Casimir inequalities for a spin-(5/2, ½, 1, ½) Heisenberg strip with four sites, one triangle and one hexagon per cell

Each cell n ∈ ℤ has spins aₙ, bₙ, cₙ and dₙ of lengths 5/2, ½, 1 and ½ (ħ = 1), and

H = Σₙ [aₙ·bₙ + aₙ·cₙ + aₙ·aₙ₊₁ + bₙ·cₙ + cₙ·dₙ + dₙ·dₙ₊₁].

Bound the ground-state energy per cell, e, in exact rationals by adding angular momenta.

Bounds are rounded outwards (lower ones down, upper ones up). The gap and percentages come from the printed bounds, and the one after “at most” is rounded up.

Averaged over n, let x = ⟨aₙ·bₙ⟩, y = ⟨aₙ·cₙ⟩, z = ⟨aₙ·aₙ₊₁⟩, u = ⟨bₙ·cₙ⟩, v = ⟨cₙ·dₙ⟩ and w = ⟨dₙ·dₙ₊₁⟩, so that e = x + y + z + u + v + w. A block here is two groups of spins, with one coupling inside each and one between them. The pairs in a group of total length A add up to [A(A + 1) − Σs(s + 1)]/2, and groups of lengths A ≥ B have a scalar product in [−B(A + 1), AB]. A block's lowest level, averaged over its images under the lattice's symmetries, is a linear inequality on the means, and a linear program combines these.

Single bonds give x ≥ −7/4, y ≥ −7/2, z ≥ −35/4, u ≥ −1, v ≥ −1 and w ≥ −3/4, so e ≥ −7/4 − 7/2 − 35/4 − 1 − 1 − 3/4 = −67/4 = −16.75.

Blocks of three spins:
- With a₁ + c₁ of length 3/2, 5/2 or 7/2, 5 b₁·(a₁ + c₁) + a₁·c₁ is at least −25/4 − 7/2 = −39/4, −35/4 − 1 = −39/4 or −45/4 + 5/2 = −35/4, so 5x + y + 5u ≥ −39/4 (the last optimum had −69/4).
- c₁·(a₁ + d₁) ≥ −1×(3 + 1), so y + v ≥ −4 (was −9/2).
- a₂·(a₁ + a₃) ≥ −5/2×(5 + 1), so z ≥ −15/2 (was −35/4).
- d₂·(d₁ + c₂) ≥ −½×(3/2 + 1), so v + w ≥ −5/4 (was −7/4).
- d₂·(d₁ + d₃) ≥ −½×(1 + 1), so w ≥ −1/2 (was −3/4).
Then e = (1/5)(5x + y + 5u) + (4/5)(y + v) + z + (1/5)(v + w) + (4/5)w ≥ −39/20 − 16/5 − 15/2 − 1/4 − 2/5 = −133/10 = −13.3. An optimal point is x = −33/20, y = −13/4, z = −15/2, u = 7/20, v = −3/4, w = −1/2.

Blocks of four spins:
- a₂·(a₁ + c₂ + a₃) ≥ −5/2×(6 + 1), so y + 2z ≥ −35/2 (was −73/4).
- d₂·(d₁ + c₂ + d₃) ≥ −½×(2 + 1), so v + 2w ≥ −3/2 (was −7/4).
Then e = (1/5)(5x + y + 5u) + (1/2)(y + 2z) + (3/10)(y + v) + (2/5)(v + w) + (3/10)(v + 2w) ≥ −39/20 − 35/4 − 6/5 − 1/2 − 9/20 = −257/20 = −12.85. An optimal point is x = −31/20, y = −3, z = −29/4, u = 1/5, v = −1, w = −1/4.

Blocks of up to five spins:
- a₂·(a₁ + b₂ + c₂ + a₃) ≥ −5/2×(13/2 + 1), so x + y + 2z ≥ −75/4 (was −381/20).
- With b₁ + c₁ of length ½ or 3/2, 3 a₁·(b₁ + c₁) + 7 b₁·c₁ is at least −21/4 − 7 = −49/4 or −63/4 + 7/2 = −49/4, so 3x + 3y + 7u ≥ −49/4.
Then e = (1/2)(x + y + 2z) + (1/8)(3x + 3y + 7u) + (1/40)(5x + y + 5u) + (1/10)(y + v) + (4/5)(v + w) + (1/10)(v + 2w) ≥ −75/8 − 49/32 − 39/160 − 2/5 − 1 − 3/20 = −127/10 = −12.7. An optimal point is x = −31/20, y = −3, z = −71/10, u = 1/5, v = −1, w = −1/4. Such blocks of six gain nothing in x, y, z, u, v and w alone.

Bring in the uncoupled p = ⟨bₙ·dₙ⟩, which must cancel in the end:
- With b₁ + c₁ of length ½ or 3/2, 3 (a₁ + d₁)·(b₁ + c₁) + 8 b₁·c₁ is at least −6 − 8 = −14 or −18 + 4 = −14, so 3x + 3y + 8u + 3v + 3p ≥ −14.
- With c₁ + d₁ of length ½ or 3/2, −3 b₁·(c₁ + d₁) + c₁·d₁ is at least −3/4 − 1 = −7/4 or −9/4 + 1/2 = −7/4, so −3u + v − 3p ≥ −7/4.
- b₁·d₁ ≤ ½×½, so p ≤ 1/4.
Then e = (1/2)(x + y + 2z) + (1/30)(3x + 3y + 7u) + (2/15)(3x + 3y + 8u + 3v + 3p) + (1/10)(−3u + v − 3p) + (1/2)(v + 2w) − (1/10)p ≥ −75/8 − 49/120 − 28/15 − 7/40 − 3/4 − 1/40 = −63/5 = −12.6. An optimal point is x = −29/20, y = −11/4, z = −291/40, u = 1/20, v = −17/20, w = −13/40, p = 1/4.

Bring in the uncoupled q = ⟨aₙ·cₙ₊₁ + cₙ·aₙ₊₁⟩/2, r = ⟨aₙ·bₙ₊₁ + bₙ·aₙ₊₁⟩/2 and t = ⟨aₙ·aₙ₊₂⟩, which must cancel in the end:
- With a₁ + b₂ + c₂ + a₃ of length ½, 3/2, 5/2, 7/2, 9/2, 11/2 or 13/2, 13 a₂·(a₁ + b₂ + c₂ + a₃) + 5 (a₁·b₂ + a₁·c₂ + a₁·a₃ + b₂·c₂ + b₂·a₃ + c₂·a₃) is at least −143/2, −219/2, −285/2, −315/2, −335/2, −345/2 or −345/2, so 13x + 13y + 26z + 5u + 10q + 10r + 5t ≥ −345/2.
- Of the 14 choices of length for a₁ + c₂ + a₃ and a₂ + b₂, 3 (a₂ + b₂)·(a₁ + c₂ + a₃) + a₁·c₂ + a₁·a₃ + c₂·a₃ + 7 a₂·b₂ is least at (5, 2), (6, 2) and (6, 3), the first giving −36 + 21/4 − 49/4 = −43, so 7x + 3y + 6z + 3u + 2q + 6r + t ≥ −43.
- With b₁ + c₁ of length ½ or 3/2, −3 a₂·(b₁ + c₁) + 5 b₁·c₁ is at least −15/4 − 5 = −35/4 or −45/4 + 5/2 = −35/4, so 5u − 3q − 3r ≥ −35/4.
- b₁·a₂ ≤ ½×5/2, so r ≤ 5/4.
- a₁·a₃ ≤ 5/2×5/2, so t ≤ 25/4.
Then e = (1/104)(13x + 13y + 26z + 5u + 10q + 10r + 5t) + (1/8)(7x + 3y + 6z + 3u + 2q + 6r + t) + (1/2)(y + v) + (3/26)(5u − 3q − 3r) + (1/2)(v + 2w) − (1/2)r − (9/52)t ≥ −345/208 − 43/8 − 2 − 105/104 − 3/4 − 5/8 − 225/208 = −25/2 = −12.5. An optimal point is x = −19/11, y = −36/11, z = −75/11, u = 19/44, v = −8/11, w = −17/44, p = −1/11, q = 105/44, r = 5/4, t = 25/4.

All two-group blocks of up to six among nine consecutive spins (ordered a₁, b₁, c₁, d₁, a₂, …), with 26 unknowns, stay at −25/2. The uncoupled p, q, r and t were picked with hindsight, by trying subsets of the means in this program's certificate.

From above, take products of blocks in which two groups at full length are coupled to their least total spin. The projection theorem gives the moments, and a bond between blocks has their product. Periods of 1 and 2 cells were searched.
- Single spins, repeated every two cells: point a₁, d₁, b₂, c₂ up and b₁, c₁, a₂, d₂ down. Then x = −5/4, y = −5/2, z = −25/4, u = 1/2, v = −1/2 and w = −1/4, so e ≤ −41/4 = −10.25.
- Pairs: nothing lower was found.
- Up to five spins: nothing lower was found.

Numerically, weighted clusters of 9 spins certify e ≥ −12.924 (0.3 s for the best cluster tried), and a matrix-product state of bond dimension 32 certifies e ≤ −11.721 (1 s). The gap between the rational bounds −25/2 and −41/4 is 2.25, about 19% of |e| ≈ 11.721. By the numerical bounds, the rational lower bound's own error is at most 35% of that gap.

The matrix-product state has x = −1.527, y = −2.908, z = −6.731, u = 0.474, v = −0.704, w = −0.326, p = −0.190, q = 2.281, r = 1.183 and t = 5.438 (uncertified). Its excess over −25/2, which includes its own error, is the sum of each inequality's slack times its multiplier:

inequality | slack | multiplier | product
13x + 13y + 26z + 5u + 10q + 10r + 5t ≥ −345/2 | 4.039 | 1/104 | 0.039
7x + 3y + 6z + 3u + 2q + 6r + t ≥ −43 | 1.721 | 1/8 | 0.215
y + v ≥ −4 | 0.388 | 1/2 | 0.194
5u − 3q − 3r ≥ −35/4 | 0.728 | 3/26 | 0.084
v + 2w ≥ −3/2 | 0.144 | 1/2 | 0.072
r ≤ 5/4 | 0.067 | 1/2 | 0.034
t ≤ 25/4 | 0.812 | 9/52 | 0.141

These products, from the rounded means, add up to 0.779.

With coupling J on the w bonds, e = x + y + z + u + v + Jw. Leaving out the uncoupled pairs, the inequalities above give:

J | optimal x, y, z, u, v, w | e ≥
0 to 9/5 | −31/20, −3, −71/10, 1/5, −1, −1/4 | −249/20 − (1/4)J
9/5 to 4 | −7/4, −7/2, −27/4, 1/2, −1/2, −1/2 | −12 − (1/2)J